Rotating before bounding: an Ising model with transverse fields on some sites on a triangle

Each site has a spin ½ with Pauli matrices X, Y, Z, and a string is a product of these. Enclose the lowest eigenvalue E₀ of
  (a) H = −Z₁Z₂ − Z₁Z₃ − Z₂Z₃ − 2X₁ − 2X₂
  (b) H = −2Z₁Z₂ − 2Z₁Z₃ − 2Z₂Z₃ − 2X₂ − X₃
  (c) H = −Z₁Z₂ − Z₁Z₃ − Z₂Z₃ − X₁
  (d) H = −3Z₁Z₂ − 3Z₁Z₃ − 3Z₂Z₃ − 2X₃

Bounds, including intermediate ones, are rounded outwards (lower ones down, upper ones up). Percentages come from the rounded numbers as printed.

(a) A sum Σ aP of mutually anticommuting strings squares to Σ a², so it is at least −√(Σ a²). Splitting the terms into such groups,
  −2X₁ − Z₁Z₂ ≥ −√(4 + 1) = −√5
  −2X₂ − Z₂Z₃ ≥ −√(4 + 1) = −√5
  −Z₁Z₃ ≥ −1
and E₀ ≥ −1 − 2√5 ≥ −5.4722.

A unitary U = exp(iθG/2) keeps the spectrum but changes this bound, so G and θ can be chosen to improve it. A string P that anticommutes with G becomes U†PU = cP + i·sPG, where c = cos θ and s = sin θ. G = Y₁Z₂ with c = 0.96, s = 0.28 sends
  −Z₁Z₂ → −0.96Z₁Z₂ − 0.28X₁, −Z₁Z₃ → −0.96Z₁Z₃ − 0.28X₁Z₂Z₃, −2X₁ → −1.92X₁ + 0.56Z₁Z₂, −2X₂ → −1.92X₂ − 0.56Y₁Y₂
and gives H′ = −0.4Z₁Z₂ − 2.2X₁ − 0.96Z₁Z₃ − 0.28X₁Z₂Z₃ − Z₂Z₃ − 1.92X₂ − 0.56Y₁Y₂.

Grouping again,
  −2.2X₁ − 0.56Y₁Y₂ − 0.96Z₁Z₃ ≥ −2.465
  −1.92X₂ − Z₂Z₃ ≥ −2.165
  −0.4Z₁Z₂ − 0.28X₁Z₂Z₃ ≥ −0.489
so E₀ ≥ −5.119.

For an upper bound, use the original H and take the state (unnormalized, with Z = 1 on ↑):
  7|↑↑↑⟩ + 3|↑↓↑⟩ + 3|↓↑↑⟩ + 2|↓↓↑⟩ on sites 1, 2 and 3, with ⟨X₁⟩ = ⟨X₂⟩ = 54/71, ⟨Z₁Z₂⟩ = 35/71, ⟨Z₁Z₃⟩ = ⟨Z₂Z₃⟩ = 45/71
This gives ⟨H⟩ = −35/71 − 45/71 − 45/71 − 2·(54/71) − 2·(54/71) = −341/71 ≤ −4.8028.

Hence −5.119 ≤ E₀ ≤ −4.8028, a gap of 6.6% of the trial energy's depth below the spectrum's mean (at 0). Numerically (uncertified) E₀ ≈ −4.8064, so the lower bound has 99% of the slack.

(b) Grouping the terms,
  −2X₂ − 2Z₁Z₂ ≥ −√(4 + 4) = −2√2
  −X₃ − 2Z₁Z₃ ≥ −√(1 + 4) = −√5
  −2Z₂Z₃ ≥ −2
and E₀ ≥ −2 − 2√2 − √5 ≥ −7.0645.

G = Y₂Z₃ with c = 0.6, s = −0.8 sends
  −2Z₁Z₂ → −1.2Z₁Z₂ + 1.6Z₁X₂Z₃, −2Z₂Z₃ → −1.2Z₂Z₃ + 1.6X₂, −2X₂ → −1.2X₂ − 1.6Z₂Z₃, −X₃ → −0.6X₃ + 0.8Y₂Y₃
and gives H′ = −1.2Z₁Z₂ + 1.6Z₁X₂Z₃ − 2Z₁Z₃ − 2.8Z₂Z₃ + 0.4X₂ − 0.6X₃ + 0.8Y₂Y₃.

Grouping again,
  0.4X₂ − 1.2Z₁Z₂ ≥ −1.265
  −0.6X₃ + 1.6Z₁X₂Z₃ − 2.8Z₂Z₃ ≥ −3.281
  −2Z₁Z₃ + 0.8Y₂Y₃ ≥ −2.155
so E₀ ≥ −6.701.

For an upper bound, use the original H and take these blocks side by side:
  |↓↑⟩ + 7|↓↓⟩ on sites 1 and 3, with ⟨Z₁⟩ = −1, ⟨X₃⟩ = 7/25, ⟨Z₃⟩ = −24/25, ⟨Z₁Z₃⟩ = 24/25
  |↑⟩ + 4|↓⟩ on site 2, with ⟨X₂⟩ = 8/17, ⟨Z₂⟩ = −15/17
A term's mean is the product of its parts' means in the blocks. This gives ⟨H⟩ = −2·(−1)·(−15/17) − 2·(24/25) − 2·(−15/17)·(−24/25) − 2·(8/17) − 7/25 = −33/5 = −6.6.

Hence −6.701 ≤ E₀ ≤ −6.6, a gap of 1.5% of the trial energy's depth below the spectrum's mean (at 0). Numerically E₀ ≈ −6.6078, so the lower bound has 92% of the slack.

(c) Grouping the terms,
  −X₁ − Z₁Z₂ ≥ −√(1 + 1) = −√2
  −Z₁Z₃ − Z₂Z₃ ≥ −2 (term by term)
and E₀ ≥ −2 − √2 ≥ −3.4143.

G = Y₁Z₂ with c = 0.6, s = −0.8 sends
  −Z₁Z₂ → −0.6Z₁Z₂ + 0.8X₁, −Z₁Z₃ → −0.6Z₁Z₃ + 0.8X₁Z₂Z₃, −X₁ → −0.6X₁ − 0.8Z₁Z₂
and gives H′ = −1.4Z₁Z₂ + 0.2X₁ − 0.6Z₁Z₃ + 0.8X₁Z₂Z₃ − Z₂Z₃.

Grouping again,
  0.2X₁ − 0.6Z₁Z₃ ≥ −0.633
  −1.4Z₁Z₂ + 0.8X₁Z₂Z₃ ≥ −1.613
  −Z₂Z₃ ≥ −1
so E₀ ≥ −3.246.

For an upper bound, use the original H and take the state:
  4|↑↑↑⟩ + |↓↑↑⟩ on sites 1, 2 and 3, with ⟨X₁⟩ = 8/17, ⟨Z₁Z₂⟩ = ⟨Z₁Z₃⟩ = 15/17, ⟨Z₂Z₃⟩ = 1
This gives ⟨H⟩ = −15/17 − 15/17 − 1 − 8/17 = −55/17 ≤ −3.2352.

Hence −3.246 ≤ E₀ ≤ −3.2352, a gap of 0.33% of the trial energy's depth below the spectrum's mean (at 0). Numerically E₀ ≈ −3.2361, so the lower bound has 92% of the slack.

(d) Grouping the terms,
  −2X₃ − 3Z₁Z₃ ≥ −√(4 + 9) = −√13
  −3Z₁Z₂ − 3Z₂Z₃ ≥ −6 (term by term)
and E₀ ≥ −6 − √13 ≥ −9.6056.

G = Z₁Y₃ with c = 0.6, s = −0.8 sends
  −3Z₁Z₃ → −1.8Z₁Z₃ + 2.4X₃, −3Z₂Z₃ → −1.8Z₂Z₃ + 2.4Z₁Z₂X₃, −2X₃ → −1.2X₃ − 1.6Z₁Z₃
and gives H′ = −3Z₁Z₂ − 3.4Z₁Z₃ + 1.2X₃ − 1.8Z₂Z₃ + 2.4Z₁Z₂X₃.

Grouping again,
  −3Z₁Z₂ ≥ −3
  1.2X₃ − 1.8Z₂Z₃ ≥ −2.164
  2.4Z₁Z₂X₃ − 3.4Z₁Z₃ ≥ −4.162
so E₀ ≥ −9.326.

For an upper bound, use the original H and take the state:
  6|↑↑↑⟩ + |↑↑↓⟩ on sites 1, 2 and 3, with ⟨X₃⟩ = 12/37, ⟨Z₁Z₂⟩ = 1, ⟨Z₁Z₃⟩ = ⟨Z₂Z₃⟩ = 35/37
This gives ⟨H⟩ = −3 − 3·(35/37) − 3·(35/37) − 2·(12/37) = −345/37 ≤ −9.3243.

Hence −9.326 ≤ E₀ ≤ −9.3243, a gap of 0.018% of the trial energy's depth below the spectrum's mean (at 0). Numerically E₀ ≈ −9.32456, so the lower bound has 85% of the slack.